Is the ground state in a magnetic field rotationally symmetric?

(a) A particle in the plane has H = −∇² − BL + B²r²/4 + v, with L its angular momentum, B = 4 and v = r²/2 − 2r. Let E(m) be its lowest energy with L = m. Without a field the ground state has m = 0. Prove or refute that it still has.
(b) As in (a), with B = 10.

Bounds are rounded outwards (lower ones down, upper ones up). Differences and percentages come from the rounded numbers as printed.

(a) For ψ = rᵐe^(imθ)f(r) with m ≥ 0, f is a radial function in 2m + 2 dimensions with V = v + B²r²/4 − mB, and E(−m) = E(m) + 2mB.

For m = 5, V = 9r²/2 − 2r − 20. The state f = e^(−a²r²/2) has ⟨rⁿ⁺²⟩/⟨rⁿ⟩ = (n + 12)/(2a²) and ⟨r⟩ = 693√π/(512a), and kinetic energy 6a². So ⟨H⟩ = 6a² + 27/a² − 693√π/(256a) − 20, which has a minimum near a = 1.41, and a = 7/5 gives E(5) ≤ 294/25 + 675/49 − 495√π/256 − 20 < 2.11.

For m = 0, V = 9r²/2 − 2r. For real W(r), integrating ‖ψ′ + Wψ‖² by parts gives H = A†A + U, with A = d/dr + W and U = V + div W − W², where div W = W′ + W/r (it is enough to treat ψ that vanish near r = 0). As A†A ≥ 0, E(0) ≥ inf U, and a number lies under U if the difference can be written with no negative term. With W = ar, U = (9/2 − a²)r² − 2r + 2a, and inf U is largest near a = 1.78. For W = 5r/3,
  div W = 10/3 and W² = 25r²/9
  U = 31r²/18 − 2r + 10/3
  U − 11/4 = 31r²/18 − 2r + 7/12 = (12/7)(r − 7/12)² + r²/126 ≥ 0
so E(0) ≥ 11/4 = 2.75.

So the claim is false. Uncertified, the levels for m = 0 to 5 are 2.976, 2.607, 2.392, 2.253, 2.163 and 2.106. The proved E(0) − E(5) ≥ 2.75 − 2.11 = 0.64 is 74% of the numerical difference.

(b) For m = 5, V = 51r²/2 − 2r − 50. The state f = e^(−a²r²/2) has ⟨rⁿ⁺²⟩/⟨rⁿ⟩ = (n + 12)/(2a²) and ⟨r⟩ = 693√π/(512a), and kinetic energy 6a². So ⟨H⟩ = 6a² + 153/a² − 693√π/(256a) − 50, which has a minimum near a = 2.23, and a = 9/4 gives E(5) ≤ 243/8 + 272/9 − 77√π/64 − 50 = 763/72 − 77√π/64 < 8.47.

For m = 0, V = 51r²/2 − 2r. With W = ar, U = (51/2 − a²)r² − 2r + 2a, and inf U is largest near a = 4.83. For W = 19r/4,
  div W = 19/2 and W² = 361r²/16
  U = 47r²/16 − 2r + 19/2
  U − 861/94 = 47r²/16 − 2r + 16/47 = (47/16)(r − 16/47)² ≥ 0
so E(0) ≥ 861/94 > 9.15.

So the claim is false. Uncertified, the levels for m = 0 to 5 are 9.303, 9.007, 8.810, 8.663, 8.547 and 8.452. The proved E(0) − E(5) ≥ 9.15 − 8.47 = 0.68 is 80% of the numerical difference.